Ground-state bootstrap of a soft mode with three components

On the whole of ℝ³, with ħ = 1, H = ½(p_x² + p_y² + p_z²) + V and
  V = 0.5(x² + y² + z²) − 0.1(x² + y² + z²)² + 3(x²y² + x²z² + y²z²) + 0.1(x² + y² + z²)³ − (xy + yz + xz) + 0.5xyz.
Bound the ground energy E₀ on both sides.

Bounds, including derived ones, are rounded outwards (lower ones down, upper ones up). Widths and growth factors come from the printed numbers.

Expanded, V = 0.1x⁶ + 0.3x⁴y² + 0.3x⁴z² + 0.3x²y⁴ + 0.6x²y²z² + 0.3x²z⁴ + 0.1y⁶ + 0.3y⁴z² + 0.3y²z⁴ + 0.1z⁶ − 0.1x⁴ + 2.8x²y² + 2.8x²z² − 0.1y⁴ + 2.8y²z² − 0.1z⁴ + 0.5xyz + 0.5x² − xy − xz + 0.5y² − yz + 0.5z². The ground state is invariant under (y, z) → (z, y) and (x, y) → (y, x). The partial derivatives of V are
  V_x = 0.6x⁵ + 1.2x³y² + 1.2x³z² + 0.6xy⁴ + 1.2xy²z² + 0.6xz⁴ − 0.4x³ + 5.6xy² + 5.6xz² + 0.5yz + x − y − z
  V_y = 0.6x⁴y + 1.2x²y³ + 1.2x²yz² + 0.6y⁵ + 1.2y³z² + 0.6yz⁴ + 5.6x²y − 0.4y³ + 5.6yz² + 0.5xz − x + y − z
  V_z = 0.6x⁴z + 1.2x²y²z + 1.2x²z³ + 0.6y⁴z + 1.2y²z³ + 0.6z⁵ + 5.6x²z + 5.6y²z − 0.4z³ + 0.5xy − x − y + z
Stationarity, ⟨[H, O]⟩ = 0, gives
  O = xp_x: ⟨p_x²⟩ = 0.6⟨x⁶⟩ + 1.2⟨x⁴y²⟩ + 1.2⟨x⁴z²⟩ + 0.6⟨x²y⁴⟩ + 1.2⟨x²y²z²⟩ + 0.6⟨x²z⁴⟩ − 0.4⟨x⁴⟩ + 5.6⟨x²y²⟩ + 5.6⟨x²z²⟩ + 0.5⟨xyz⟩ + ⟨x²⟩ − ⟨xy⟩ − ⟨xz⟩
  O = p_x: 0.6⟨x⁵⟩ + 1.2⟨x³y²⟩ + 1.2⟨x³z²⟩ + 0.6⟨xy⁴⟩ + 1.2⟨xy²z²⟩ + 0.6⟨xz⁴⟩ − 0.4⟨x³⟩ + 5.6⟨xy²⟩ + 5.6⟨xz²⟩ + 0.5⟨yz⟩ + ⟨x⟩ − ⟨y⟩ − ⟨z⟩ = 0
So E₀ = ⟨ε⟩, with ε = 0.4x⁶ + 1.2x⁴y² + 1.2x⁴z² + 1.2x²y⁴ + 2.4x²y²z² + 1.2x²z⁴ + 0.4y⁶ + 1.2y⁴z² + 1.2y²z⁴ + 0.4z⁶ − 0.3x⁴ + 8.4x²y² + 8.4x²z² − 0.3y⁴ + 8.4y²z² − 0.3z⁴ + 1.25xyz + x² − 2xy − 2xz + y² − 2yz + z².

Every state has ⟨O†O⟩ ≥ 0, and the ground state also has ⟨O†[H, O]⟩ ≥ 0, as O cannot lower its energy.

Give weight 1 to x, y and z and weight 3 to each momentum. Both conditions, for all O up to a total weight, and stationarity, for products of two such O, form a semidefinite program in the moments. Its least and greatest ⟨H⟩ bound E₀, and its duals are checked exactly. The width between the bounds is relative to the zero-point energy, E₀ − min V ≈ 2.49.

constraints | free moments | lower | upper | width | seconds
⟨V⟩ with position moments only | 22 | −0.0822 | none | — | 0.03
weight 3, without ⟨O†[H, O]⟩ ≥ 0 | 21 | 2.25 | none | — | 0.05
weight 3 (23 operators) | 28 | 2.25 | 3.69 | 0.58 | 0.1
weight 4 (47 operators) | 62 | 2.400 | 2.462 | 0.025 | 0.8
weight 5 (86 operators) | 114 | 2.41210 | 2.4146 | 0.0010 | 4
weight 6 (150 operators) | 183 | 2.412559 | 2.412655 | 3.9×10⁻⁵ | 35

Trial states give E₀ ≤ 2.496 (Hartree product) and E₀ ≤ 2.412577 (24 oscillator states a variable). The bootstrap's upper bound passes the first at weight 4.

With constraints left out at weight 4, each bound's distance from the opposite end of the best interval, [2.412559, 2.412577], grows by the factor in brackets:

restriction | lower | upper
momenta appear in no product | 2.365 (×3.8) | 3.45 (×21)
no O above weight 3 mixes variables | 2.347 (×5.2) | 3.41 (×20)
no O above weight 3 mixes three variables | 2.396 (×1.3) | 2.508 (×1.9)
⟨O†[H, O]⟩ ≥ 0 only to weight 3, stationarity kept | 2.385 (×2.2) | 2.511 (×2.0)
⟨O†O⟩ only to weight 3 | 2.25 (×13) | 3.69 (×26)

The same constraints bound other means. The further columns are uncertified.

mean of | certified at weight 4 | a loose optimum at weight 3, without ⟨O†[H, O]⟩ ≥ 0 | Hartree product state
x | [−0.018, 0.012] | −0.0042 | 0 within 10⁻⁴
x² | [0.243, 0.261] | 0.31 | 0.24
xy | [0.020, 0.032] | 0.051 | 0 within 10⁻⁴
x⁴ | [0.181, 0.216] | 0.23 | 0.16
p_x² | [1.031, 1.060] | 0.99 | 1.06

The covariance of x and y is in [0.019, 0.033], so they are correlated. O = y − z + 0.03xy − 0.03xz + 0.01y² − 0.01z² − 0.15x²y + 0.15x²z − 0.01xy² + 0.01xz² has zero mean, ⟨O[H, O]⟩ ≤ 0.9359 and ⟨O²⟩ ≥ 0.4105, so E₁ − E₀ ≤ 2.280 (diagonalization gives 1.604). The harmonic approximation min V + ½Σω, with min V ≈ −0.082 and ω ≈ 1.45, 1.45, 1.51, gives 2.123, which is provably too low.